Entropy of the five-colouring problem on a two-dimensional net with coordination 6

The infinite net has sites A, B and C in each cell (x,y). The bonds are A–A(0,1), A–B(−1,−1), A–B(−1,1), A–C, A–C(0,−1), B–B(0,1), B–C, B–C(0,−1), C–C(0,1) and their translates, where a bare letter means cell 0. Each site has one of the colours a, b, c, d, e, and δᵢⱼ is 1 for equal colours and 0 otherwise. The Boltzmann weight has a factor (1 − δᵢⱼ) for each bond. Z sums these weights on a box of N sites with free boundaries. Bound p = lim (ln Z)/N, the entropy per site.

Bounds are rounded outwards (lower ones down, upper ones up). Gaps and percentages come from the printed numbers.

Label sublattices by y mod 3, and give the states a, b, c, d, e independent probabilities (0, 0, 1, 0, 0) on A₀, B₀ and C₁; (0, 0, 0, 1/2, 1/2) on A₁, B₁ and C₂; (1/2, 1/2, 0, 0, 0) on A₂, B₂ and C₀, which breaks no exclusion. No state has an entropy above p, so p ≥ 0.4620.

Order the sites by y, then x, then letter, and write the weight as a product of one factor W per site, which depends on that site and on a few earlier ones, its shield. Summing over the last site turns its W into a number R(shield), and so on backwards, so each site multiplies Z by between min R and max R. Moving a positive factor from some sites in one W to their translates in another leaves p unchanged, and can make R more even. Each site is numbered 0, and its shield 1, 2, … is the first k of its list.
A: C(0,−1), A(0,−1), B(−1,−1), B(−1,0), C(−1,0), A(1,−1), B(0,−1), C(1,−1)
B: A(1,−1), C(0,−1), B(0,−1), A, C(1,−1), B(−1,0), A(2,−1), B(1,−1)
C: B, A, C(0,−1), B(−1,0), C(1,−1), A(1,−1), B(0,−1), C(−1,0)
Shield states are listed up to permuting the colours. States that break an exclusion within the shield cannot occur, and are left out.

With nothing moved, only the sites that interact with site 0 matter.
A: With the exclusion already obeyed on 1–2, W = (1 − δ₀₁)(1 − δ₀₂)(1 − δ₀₃), so R(aba) = R(abb) = 3, R(abc) = 2.
B: With the exclusion already obeyed on 2–3, W = (1 − δ₀₁)(1 − δ₀₂)(1 − δ₀₃), so R(aab) = R(aba) = 3, R(abc) = 2.
C: With the exclusion already obeyed on 1–3 and 2–3, W = (1 − δ₀₁)(1 − δ₀₂)(1 − δ₀₃), so R(aab) = 3, R(abc) = 2.
Hence 2 × 2 × 2 ≤ e^(3p) ≤ 3 × 3 × 3, and 0.693 ≤ p ≤ 1.099.

At k = 4, move factors from 2,3 of A to 0,4 of A; 1,3 of A to 0,4 of C and 1,2 of C to 0,4 of B.
A: With the exclusion already obeyed on 1–2, 2–4 and 3–4, W = (1 − δ₀₁)(1 − δ₀₂)(1 − δ₀₃) · (7/5)^(δ₀₄ − δ₁₃ − δ₂₃), so R(abac) = R(abbc) = 1 + 2×5/7 = 17/7, R(abba) = 3×5/7 = 15/7, R(abca) = 2, R(abcd) = 7/5 + 1 = 12/5.
B: With the exclusion already obeyed on 2–3 and 2–4, W = (1 − δ₀₁)(1 − δ₀₂)(1 − δ₀₃) · (7/5)^δ₀₄, so R(aabb) = R(abaa) = 3, R(aabc) = R(abac) = 7/5 + 2 = 17/5, R(abca) = R(abcc) = 2, R(abcd) = 7/5 + 1 = 12/5.
C: With the exclusion already obeyed on 1–3 and 2–3, W = (1 − δ₀₁)(1 − δ₀₂)(1 − δ₀₃) · (7/5)^(δ₀₄ − δ₁₂), so R(aaba) = R(aabb) = 3×5/7 = 15/7, R(aabc) = 1 + 2×5/7 = 17/7, R(abca) = R(abcb) = R(abcc) = 2, R(abcd) = 7/5 + 1 = 12/5.
Hence 2 × 2 × 2 ≤ e^(3p) ≤ 17/7 × 17/5 × 17/7, and 0.693 ≤ p ≤ 1.000.

At k = 5, move factors from 2,3 of A to 0,4 of A; 1,4 of A to 5,0 of B; 1,3 of A to 0,4 of C; 1,2 of B to 0,5 of A; 1,3 of B to 0,4 of A and 1,2 of C to 0,4 of B.
A: With the exclusion already obeyed on 1–2, 2–4, 3–4 and 4–5, W = (1 − δ₀₁)(1 − δ₀₂)(1 − δ₀₃) · (7/5)^(2δ₀₄ + δ₀₅ + δ₁₄ − δ₂₃) · (3/4)^δ₁₃, so R(abaca) = R(abacb) = 297/100, R(abacd) = 327/100, R(abbab) = 3, R(abbac) = 7/5 + 2 = 17/5, R(abbca) = R(abbcb) = 99/35, R(abbcd) = 109/35, R(abcab) = R(abcac) = 2×7/5 = 14/5, R(abcad) = R(abcde) = 84/25, R(abcda) = R(abcdb) = R(abcdc) = 74/25.
B: With the exclusion already obeyed on 2–3, 2–4 and 1–5, W = (1 − δ₀₁)(1 − δ₀₂)(1 − δ₀₃) · (5/7)^(−δ₀₄ + δ₀₅ + δ₁₂ + δ₁₃), so R(aabbb) = R(aabcc) = R(abaab) = R(abacc) = 15/7, R(aabbc) = R(abaac) = 95/49, R(aabcb) = R(abacb) = 1 + 2×5/7 = 17/7, R(aabcd) = R(abacd) = 109/49, R(abcad) = R(abccd) = 5/7 + 1 = 12/7, R(abcdb) = R(abcdc) = 12/5, R(abcde) = 74/35, and otherwise R = 2.
C: With the exclusion already obeyed on 1–3 and 2–3, W = (1 − δ₀₁)(1 − δ₀₂)(1 − δ₀₃) · (4/3)^δ₀₄ · (5/7)^δ₁₂, so R(aabaa) = R(aabab) = R(aabac) = R(aabba) = R(aabbb) = R(aabbc) = 3×5/7 = 15/7, R(aabca) = R(aabcb) = R(aabcc) = R(aabcd) = 20/21 + 2×5/7 = 50/21, R(abcda) = R(abcdb) = R(abcdc) = R(abcdd) = R(abcde) = 4/3 + 1 = 7/3, and otherwise R = 2.
Hence 14/5 × 12/7 × 2 ≤ e^(3p) ≤ 17/5 × 17/7 × 50/21, and 0.753 ≤ p ≤ 0.993.

Next, arbitrary moved factors are optimized for each side separately, the lower one by a local search. The upper bound is then the Markov entropy decomposition, which replaces the entropy per site by that of a site given its shield. Gaps are relative to Δ ≈ 0.871, the midpoint of the best bounds.
k | shield states | p ≥ | p ≤ | gap/Δ | time
3 | 8 | 0.693 | 1.099 | 47% | 0.05 s
4 | 19 | 0.693 | 0.978 | 33% | 0.06 s
5 | 62 | 0.780 | 0.950 | 20% | 0.07 s
6 | 218 | 0.800 | 0.935 | 15% | 0.1 s
7 | 800 | 0.842 | 0.917 | 8.6% | 0.2 s
8 | 3,010 | 0.851 | 0.891 | 4.6% | 1 s

Adding C(1,−1) for A, B(1,−1) for B and C(−1,0) for C at k = 8 divides the gap by 1.9, while adding A(1,−1) for A, B(−1,0) for B and A(1,−1) for C at k = 6 removes 21% of it. The Bethe approximation, 0.9400, lies 5.6% of Δ above the best upper bound. At k = 6, the upper bound is 1.099 with nothing moved, no better with one-site factors, 0.940 with pairs, 0.936 with triples and 0.935 with four-site factors, as with all factors.